Replacing the long-range repulsion in a C₁₂H₈ hydrocarbon with three squares by a short-range lower bound

The molecule is C₁₂H₈, with the SMILES C=C1C(=C)C2=C1C1=C2C(=C)C1=C. Its 12 carbons, numbered in that order, have one π orbital each, and the 14 bonds are 1–2–3–4, 5–6–7–8–9–10, 11–12, 2–6, 3–5, 5–8, 7–11 and 9–11. The Hamiltonian is H = −Σ tᵢⱼhᵢⱼ + U Σ nᵢ↑nᵢ↓ + Σ Vᵢⱼ(nᵢ − 1)(nⱼ − 1), where hᵢⱼ = Σσ (c†ᵢσ cⱼσ + h.c.) hops along a bond. The hopping tᵢⱼ is 2.6 eV on 1–2, 3–4, 9–10 and 11–12, 2.2 eV on 2–3, 2–6, 3–5, 7–11, 8–9 and 9–11, and 2.4 eV on the other bonds, with U = 11.26 eV. The geometry is idealized as flat, with bonds of 1.4 Å, regular rings and radial bonds from the rings. The last sum has each pair of atoms once. At r Å apart, Vᵢⱼ is Ohno's form U/√(1 + (Ur/14.4)²) rounded to 0.01 eV, which at the shortest distances gives 7.59 eV at 1.40 Å, 6.11 eV at 1.98 Å and 4.99 eV at 2.59 Å.

E₀ is the lowest energy of this finite Pariser–Parr–Pople model with 12 π electrons. How much of the repulsion can a short-range model keep, while staying below it as an operator?

Bounds are rounded outwards (lower ones down, upper ones up), and the uniform repulsion W is rounded down. Errors come from the printed numbers.

Up to one-body terms the repulsion is ½Σᵢⱼ Vᵢⱼnᵢnⱼ, with Vᵢᵢ = U. Its rows for inequivalent atoms are:
atom 1: 11.26, 7.59, 4.99, 3.98, 3.98, 4.99, 3.49, 3.09, 2.46, 2.01, 2.65, 2.28
atom 2: 7.59, 11.26, 7.59, 4.99, 6.11, 7.59, 4.68, 4.26, 3.12, 2.46, 3.28, 2.65
atom 5: 3.98, 6.11, 7.59, 4.99, 11.26, 7.59, 6.11, 7.59, 4.68, 3.49, 4.26, 3.09

Put xᵢ = nᵢ − 1, so that Σxᵢ = 0; all eigenvalues below are on such neutral vectors. If V − W is positive semidefinite on them, dropping ½x·(V − W)x can only lower the energy. This is Onsager's argument, and it leaves the repulsion W and a one-body potential. The simpler model's ground state, tried in the full H, also gives an upper bound. A uniform on-site W can be as large as V's least eigenvalue, 1.479 eV, whose charge pattern is (0.09, −0.31, 0.31, −0.09, −0.38, 0.38, −0.38, 0.38, −0.31, 0.09, 0.31, −0.09). With W = 1.47 eV, the dropped term's mean in H's numerical ground state is spread over V's eigenvectors as follows.

eigenvalue v | ⟨x²⟩ along it | ½(v − 1.47)⟨x²⟩
1.479 | 0.6144 | 0.003
1.939 | 0.6044 | 0.142
2.432 | 0.5275 | 0.254
2.821 | 0.5408 | 0.365
3.691 | 0.5271 | 0.585
4.579 | 0.3142 | 0.488
5.224 | 0.4275 | 0.802
8.409 | 0.1226 | 0.425
10.011 | 0.1192 | 0.509
10.609 | 0.1689 | 0.772
20.894 | 0.0586 | 0.569

A small semidefinite program then chooses, for each of three ranges, a W that is positive semidefinite on neutral vectors and makes that mean nearly least, and V − W ⪰ 0 is checked exactly after rounding. The table has one entry of each symmetry class where some W isn't 0.

atom or pair | V | W on-site | W up to one bond | W up to two bonds
1 | 11.26 | 4.92 | 6.12 | 6.79
2 | 11.26 | 0.39 | 4.13 | 5.09
5 | 11.26 | 1.61 | 3.15 | 5.48
1–2 | 7.59 | 0 | 1.94 | 2.46
2–3 | 7.59 | 0 | 1.02 | 1.63
2–6 | 7.59 | 0 | 0.91 | 2.15
5–6 | 7.59 | 0 | 0.57 | 2.17
5–8 | 7.59 | 0 | 1.05 | 2.19
1–3 | 4.99 | 0 | 0 | 0.14
1–6 | 4.99 | 0 | 0 | 0.73
2–5 | 6.11 | 0 | 0 | 0.85
2–7 | 4.68 | 0 | 0 | 0.19
5–7 | 6.11 | 0 | 0 | 0.99

Each interacting model's energy is certified by Barta's inequality in Lieb's cone of spin-reflection-positive states, in about 4.4 s. The best determinant found, which breaks spin symmetry with |n↑ − n↓| up to 0.54, gives −24.641 eV, which is 1.569 eV above the last row's upper bound. Errors are measured from that bound, as shares of this correlation energy.

W | largest eigenvalue of V − W | dropped term's mean in H's state | Σ⟨nᵢ↑nᵢ↓⟩ in the simpler model | E₀ ≥ | E₀ ≤ | lower bound's error
none (Hartree) | 20.89 | 7.874 | degenerate | −36.164 | – | 634%
uniform on-site | 19.42 | 4.914 | 2.56 | −32.169 | −24.733 | 380%
on-site | 18.92 | 3.528 | 2.35 | −30.503 | −25.119 | 274%
up to one bond | 13.56 | 1.756 | 2.21 | −28.186 | −25.930 | 126%
up to two bonds | 10.54 | 0.712 | 2.09 | −26.977 | −26.147 | 49%
all of V | 0.00 | 0.000 | 2.01 | −26.211 | −26.210 | –

Cutting V off in the fluctuations x, while keeping the one-body potential, isn't safe. Taking U alone or U and the bonds' Vᵢⱼ as W leaves least eigenvalues of −9.78 and −10.52 eV in V − W, and gives energies of about −15.769 and −47.119 eV, the first of which is above E₀.